A donor with 41 nuclei, in a field

An electron spin 1/2 has H = 60 Sᶻ + Σ A S·I (model values, MHz) with 1 × ⁷⁵As (I = 3/2, A = 30), 2 × ²⁹Si (I = 1/2, A = 15), 2 × ²⁹Si (I = 1/2, A = 8), 6 × ²⁹Si (I = 1/2, A = 6), 6 × ²⁹Si (I = 1/2, A = 5) and 24 × ²⁹Si (I = 1/2, A = 1). Bound the lowest energy E at M = Sᶻ + Σ Iᶻ = −9, 0 and 7.

Bounds are rounded outwards (lower ones down, upper ones up), and the pieces' minima and the coefficients in Hψ/ψ are rounded down. Gains and percentages come from the printed bounds.

A star of bonds has no sign problem, so by Perron–Frobenius each group's total spin K is maximal in the lowest state, K = (3/2, 1, 1, 3, 3, 12). Give each a piece A S·K + βSᶻ − μm, with m = Sᶻ + Kᶻ. These sum to H − μM if Σβ = 60 + 5μ, and then E ≥ μM + the sum of their minima. Their lower Breit–Rabi levels are −A/4 − μm − ½√(A²(K+½)² + 2Aβm + β²), or AK/2 ± β/2 − μm in the stretched states m = ±(K+½). With μ = 0, β = (30, 17, 9, 2, 2, 0) gives E ≥ −47.187 − 19.954 − 10.617 − 12.737 − 10.741 − 6.500 = −107.736 at every M.

Barta's bound is E ≥ min Hψ/ψ for any ψ > 0, with the off-diagonal elements made negative. View a group as 2K qubits with n up, and take ψ = Π zⁿ. To the diagonal energy, flip-flops add −Σ|A|z(2K − n)/2 with the electron up, and −Σ|A|n/(2z) with it down.

M = −9. The basis state Sᶻ = −1/2, Kᶻ = (3/2, 1, 1, 3, −3, −12) gives E ≤ −(60 + 30×3/2 + 15×1 + 8×1 + 6×3 − 5×3 − 1×12)/2 = −59.5. With μ = −1.4 the minima are:
  A = 30, β = 6, at m = 1: −7.5 + 1.4 − ½√(60² + 360 + 6²) ≥ −37.707
  A = 15, β = 5, at m = 1/2: −3.75 + 0.7 − ½√(22.5² + 75 + 5²) ≥ −15.362
  A = 8, β = 5, at m = 1/2: −2 + 0.7 − ½√(12² + 40 + 5²) ≥ −8.529
  A = 6, β = 11, at m = −1/2: −1.5 − 0.7 − ½√(21² − 66 + 11²) ≥ −13.336
  A = 5, β = 12, at m = 1/2: −1.25 + 0.7 − ½√(17.5² + 60 + 12²) ≥ −11.845
  A = 1, β = 14, at m = −23/2: −0.25 − 16.1 − ½√(12.5² − 322 + 14²) ≥ −19.100
So E ≥ −37.707 − 15.362 − 8.529 − 13.336 − 11.845 − 19.100 + 12.6 = −93.279. With z = (1.2, 1.2, 1.2, 0.99, 0.71, 0.091), Hψ/ψ is at least:
  electron up, Σn = 12: −137.662 + 33n₁ + 16.5n₂ + 8.8n₃ + 5.97n₄ + 4.275n₅ + 0.545n₆, least at (0, 0, 0, 0, 0, 12): −131.122
  electron down, Σn = 13: 26.5 − 27.5n₁ − 13.75n₂ − 7.334n₃ − 6.031n₄ − 6.022n₅ − 5.995n₆, least at (3, 2, 2, 6, 0, 0): −134.354
So E ≥ −134.354 by Barta. Diagonalizing 2994 states certifies [−72.626, −72.625], with ⟨Kᶻ⟩ ≈ (1.03, 0.63, 0.44, 0.73, 0.17, −11.66).

M = 0. The basis state Sᶻ = −1/2, Kᶻ = (3/2, 1, 1, 3, 3, −9) gives E ≤ −(60 + 30×3/2 + 15×1 + 8×1 + 6×3 + 5×3 − 1×9)/2 = −76. With μ = −0.6 the minima are:
  A = 30, β = 14, at m = 1: −7.5 + 0.6 − ½√(60² + 840 + 14²) ≥ −40.945
  A = 15, β = 11, at m = 1/2: −3.75 + 0.3 − ½√(22.5² + 165 + 11²) ≥ −17.524
  A = 8, β = 6, at m = 1/2: −2 + 0.3 − ½√(12² + 48 + 6²) ≥ −9.250
  A = 6, β = 5, at m = 5/2: −1.5 + 1.5 − ½√(21² + 150 + 5²) ≥ −12.410
  A = 5, β = 5, at m = 5/2: −1.25 + 1.5 − ½√(17.5² + 125 + 5²) ≥ −10.431
  A = 1, β = 16, at m = −15/2: −0.25 − 4.5 − ½√(12.5² − 240 + 16²) ≥ −11.313
So E ≥ −40.945 − 17.524 − 9.250 − 12.410 − 10.431 − 11.313 = −101.873. With z = (1.3, 1.3, 1.3, 1.3, 1.3, 1.3), Hψ/ψ is at least:
  electron up, Σn = 21: −173.4 + 34.5n₁ + 17.25n₂ + 9.2n₃ + 6.9n₄ + 5.75n₅ + 1.15n₆, least at (0, 0, 0, 0, 0, 21): −149.25
  electron down, Σn = 22: 26.5 − 26.539n₁ − 13.27n₂ − 7.077n₃ − 5.308n₄ − 4.424n₅ − 0.885n₆, least at (3, 2, 2, 6, 6, 3): −154.858
So E ≥ −154.858 by Barta. Diagonalizing 3528 states certifies [−82.717, −82.716], with ⟨Kᶻ⟩ ≈ (1.43, 0.96, 0.96, 2.88, 2.86, −8.64).

M = 7. The basis state Sᶻ = −1/2, Kᶻ = (3/2, 1, 1, 3, 3, −2) gives E ≤ −(60 + 30×3/2 + 15×1 + 8×1 + 6×3 + 5×3 − 1×2)/2 = −79.5. With μ = −0.4 the minima are:
  A = 30, β = 19, at m = 1: −7.5 + 0.4 − ½√(60² + 1140 + 19²) ≥ −42.811
  A = 15, β = 13, at m = 1/2: −3.75 + 0.2 − ½√(22.5² + 195 + 13²) ≥ −18.300
  A = 8, β = 7, at m = 1/2: −2 + 0.2 − ½√(12² + 56 + 7²) ≥ −9.690
  A = 6, β = 3, at m = 3/2: −1.5 + 0.6 − ½√(21² + 54 + 3²) ≥ −12.125
  A = 5, β = 3, at m = 3/2: −1.25 + 0.6 − ½√(17.5² + 45 + 3²) ≥ −10.141
  A = 1, β = 13, at m = −5/2: −0.25 − 1 − ½√(12.5² − 65 + 13²) ≥ −9.317
So E ≥ −42.811 − 18.300 − 9.690 − 12.125 − 10.141 − 9.317 − 2.8 = −105.184. With z = (1.47, 1.47, 1.47, 1.61, 2.13, 14.7), Hψ/ψ is at least:
  electron up, Σn = 28: −363.79 + 37.05n₁ + 18.525n₂ + 9.88n₃ + 7.83n₄ + 7.825n₅ + 7.85n₆, least at (0, 0, 0, 6, 6, 16): −144.26
  electron down, Σn = 29: 26.5 − 25.205n₁ − 12.603n₂ − 6.722n₃ − 4.864n₄ − 3.674n₅ − 0.535n₆, least at (3, 2, 2, 6, 6, 10): −144.343
So E ≥ −144.343 by Barta. Diagonalizing 3361 states certifies [−86.203, −86.202], with ⟨Kᶻ⟩ ≈ (1.42, 0.96, 0.96, 2.87, 2.86, −1.62).

Each bound's distance from the upper end of E's enclosure, relative to that end's gain below the basis state. The last two bounds optimize a log ψ that is quadratic in the n's:
M | gain | pieces | Barta | quadratic, lower | quadratic, upper
−9 | 13.125 | 157% | 470% | −75.26 (20%) | −72.542 (0.63%)
0 | 6.716 | 285% | 1074% | −86.82 (61%) | −82.654 (0.92%)
7 | 6.702 | 283% | 868% | −90.19 (60%) | −86.137 (0.97%)